Which solvable potential comes closest to a harmonic trap with a Gaussian plug?

In the continuum in three dimensions, H = −½∇² + V(r) (ħ = 1, unit mass), with V(r) = r²/2 + 5e^(−2r²). With n radial nodes, bound the levels (n = 0, ℓ = 3), (n = 1, ℓ = 2), (n = 0, ℓ = 4) and (n = 2, ℓ = 3) by pointwise comparison with solvable potentials. Errors, in brackets, are relative to the kinetic energy.

Bounds are rounded outwards (lower ones down, upper ones up). Errors and the gap come from the printed numbers.

Let U be V plus the centrifugal term. If U − W ≥ c everywhere, min–max puts each level above c plus W's level, and U − W ≤ c puts it below. Each c is proved in interval arithmetic, for rounded parameters. Only some of the forms tried are listed. On each side the last is the best, leaving aside any that barely improves on a simpler one. Errors are measured from the middle of the node count's interval.

For n = 0, ℓ = 3, U = r²/2 + 5e^(−2r²) + 6/r², and a validated node count gives 4.5327 < E < 4.5328, with a kinetic energy near 2.20.
- The Coulomb form, W = ½[s(s − 1)/r² − b/r], has the level ½[−b²/(2n + 2s)²]. With s = 4 and b = 16: W = 6/r² − 8/r and U − W ≥ 6.001, tightest at r ≈ 2.0. Adding ½[−(16/8)²] ≈ −2.000 gives E ≥ 4.00 (24%).
- The oscillator form, W = ½[s(s − 1)/r² + b²r²], has the level ½[b(4n + 2s + 1)]. With s = 4 and b = 0.999: W = 6/r² + 0.4990005r² and U − W ≥ 0.0051, tightest at r ≈ 2.1. Adding ½[0.999·9] ≈ 4.4955 gives E ≥ 4.500 (1.5%).
- From below, the search found no gain from moving s away from 4 in the Coulomb and oscillator forms.
- Pseudoharmonic, with s = 4.33 and b = 1.05: W = 7.20945/r² + 0.55125r² and U − W ≤ −0.4976, tightest at r ≈ 2.2. Adding ½[1.05·9.66] ≈ 5.0715 gives E ≤ 4.574 (1.9%).
- The trigonometric Rosen–Morse form, W = ½[s(s − 1)α²/sin²(αr) − bα cot(αr)], has the level ½[−b²/(2n + 2s)² + α²(n + s)²] inside a wall at π/α. With α = 0.56, s = 5.4 and b = 15.4: W = 3.725568/sin²(0.56r) − 4.312 cot(0.56r) and U − W ≤ 0.9935, tightest at r ≈ 1.5 and 2.4. Adding ½[3.024² − (15.4/10.8)²] ≈ 3.5557 gives E ≤ 4.550 (0.78%).
The gap is 2.3%. This is how far the two best curves lie from U:
r | 1.2 | 1.6 | 2.1 | 2.6 | 3.2
probability inside r | 3% | 16% | 53% | 85% | 98%
oscillator, below | 0.2770 | 0.0273 | 0.00005 | 0.0017 | 0.0051
trigonometric Rosen–Morse, above | 0.0184 | 0.0004 | 0.0029 | 0.0038 | 0.1712

For n = 1, ℓ = 2, U = r²/2 + 5e^(−2r²) + 3/r², and a validated node count gives 5.6542 < E < 5.6543, with a kinetic energy near 2.63.
- Coulomb, with s = 3 and b = 16: W = 3/r² − 8/r and U − W ≥ 6.001, tightest at r ≈ 2.0. Adding ½[−(16/8)²] ≈ −2.000 gives E ≥ 4.00 (63%).
- Oscillator, with s = 3 and b = 1: W = 3/r² + 0.5r² and U − W ≥ 0, tightest at r = ∞. Adding ½[1·11] ≈ 5.500 gives E ≥ 5.50 (5.9%).
- The Morse form, W = ½[α²b²(e^(−2α(r − s)) − 2e^(−α(r − s)))], has the level ½[−α²(b − n − ½)²] if b > n + ½, on the whole line, which only lowers it. With α = 0.57, s = 1.66 and b = 7.41: W = 8.919820845[e^(−1.14(r − 1.66)) − 2e^(−0.57(r − 1.66))] and U − W ≥ 11.185, tightest at r ≈ 1.1 and 2.8. Adding ½[−(0.57·5.91)²] ≈ −5.674 gives E ≥ 5.51 (5.5%).
- Trigonometric Rosen–Morse, with α = 0.56, s = 4.71 and b = 15.8: W = 2.73993888/sin²(0.56r) − 4.424 cot(0.56r) and U − W ≤ 1.5785, tightest at r ≈ 1.2 and 2.9. Adding ½[3.1976² − (15.8/11.42)²] ≈ 4.1552 gives E ≤ 5.734 (3.0%).
- Pseudoharmonic, with s = 3.4 and b = 1.02: W = 4.08/r² + 0.5202r² and U − W ≤ −0.2954, tightest at r ≈ 2.7. Adding ½[1.02·11.8] ≈ 6.0180 gives E ≤ 5.723 (2.6%).

For n = 0, ℓ = 4, U = r²/2 + 5e^(−2r²) + 10/r², and a validated node count gives 5.5113 < E < 5.5114, with a kinetic energy near 2.73.
- Coulomb, with s = 5 and b = 22.3: W = 10/r² − 11.15/r and U − W ≥ 7.486, tightest at r ≈ 2.2. Adding ½[−(22.3/10)²] ≈ −2.4865 gives E ≥ 4.99 (19%).
- Morse, with α = 0.46, s = 2.12 and b = 9.85: W = 10.2649805[e^(−0.92(r − 2.12)) − 2e^(−0.46(r − 2.12))] and U − W ≥ 14.7186, tightest at r ≈ 1.7 and 2.7. Adding ½[−(0.46·9.35)²] ≈ −9.2493 gives E ≥ 5.469 (1.6%).
- Oscillator, with s = 5 and b = 1: W = 10/r² + 0.5r² and U − W ≥ 0, tightest at r = ∞. Adding ½[1·11] ≈ 5.5000 gives E ≥ 5.500 (0.42%).
- Pseudoharmonic, with s = 5.25 and b = 1.04: W = 11.15625/r² + 0.5408r² and U − W ≤ −0.4342, tightest at r ≈ 2.3. Adding ½[1.04·11.5] ≈ 5.9800 gives E ≤ 5.546 (1.3%).
- Trigonometric Rosen–Morse, with α = 0.5, s = 6.59 and b = 20.9: W = 4.6047625/sin²(0.5r) − 5.225 cot(0.5r) and U − W ≤ 1.3562, tightest at r ≈ 1.8 and 2.9. Adding ½[3.295² − (20.9/13.18)²] ≈ 4.1712 gives E ≤ 5.528 (0.61%).

For n = 2, ℓ = 3, U = r²/2 + 5e^(−2r²) + 6/r², and a validated node count gives 8.5974 < E < 8.5975, with a kinetic energy near 4.16.
- Coulomb, with s = 4 and b = 29.6: W = 6/r² − 14.8/r and U − W ≥ 9.042, tightest at r ≈ 2.5. Adding ½[−(29.6/12)²] ≈ −3.0422 gives E ≥ 5.99 (63%).
- Morse, with α = 0.44, s = 1.94 and b = 12.3: W = 14.644872[e^(−0.88(r − 1.94)) − 2e^(−0.44(r − 1.94))] and U − W ≥ 17.64, tightest at r ≈ 1.2 and 3.5. Adding ½[−(0.44·9.8)²] ≈ −9.297 gives E ≥ 8.34 (6.2%).
- Oscillator, with s = 4 and b = 1: W = 6/r² + 0.5r² and U − W ≥ 0, tightest at r = ∞. Adding ½[1·17] ≈ 8.5000 gives E ≥ 8.500 (2.3%).
- Trigonometric Rosen–Morse, with α = 0.48, s = 5.91 and b = 23.5: W = 3.34288512/sin²(0.48r) − 5.64 cot(0.48r) and U − W ≤ 2.624, tightest at r ≈ 1.3 and 3.6. Adding ½[3.7968² − (23.5/15.82)²] ≈ 6.105 gives E ≤ 8.73 (3.2%).
- Pseudoharmonic, with s = 4.29 and b = 1.01: W = 7.05705/r² + 0.51005r² and U − W ≤ −0.2061, tightest at r ≈ 3.2. Adding ½[1.01·17.58] ≈ 8.8779 gives E ≤ 8.672 (1.8%).

By these comparisons, the step from (n = 0, ℓ = 4) up to (n = 1, ℓ = 2) is between −0.02 and 0.23, which leaves their order open.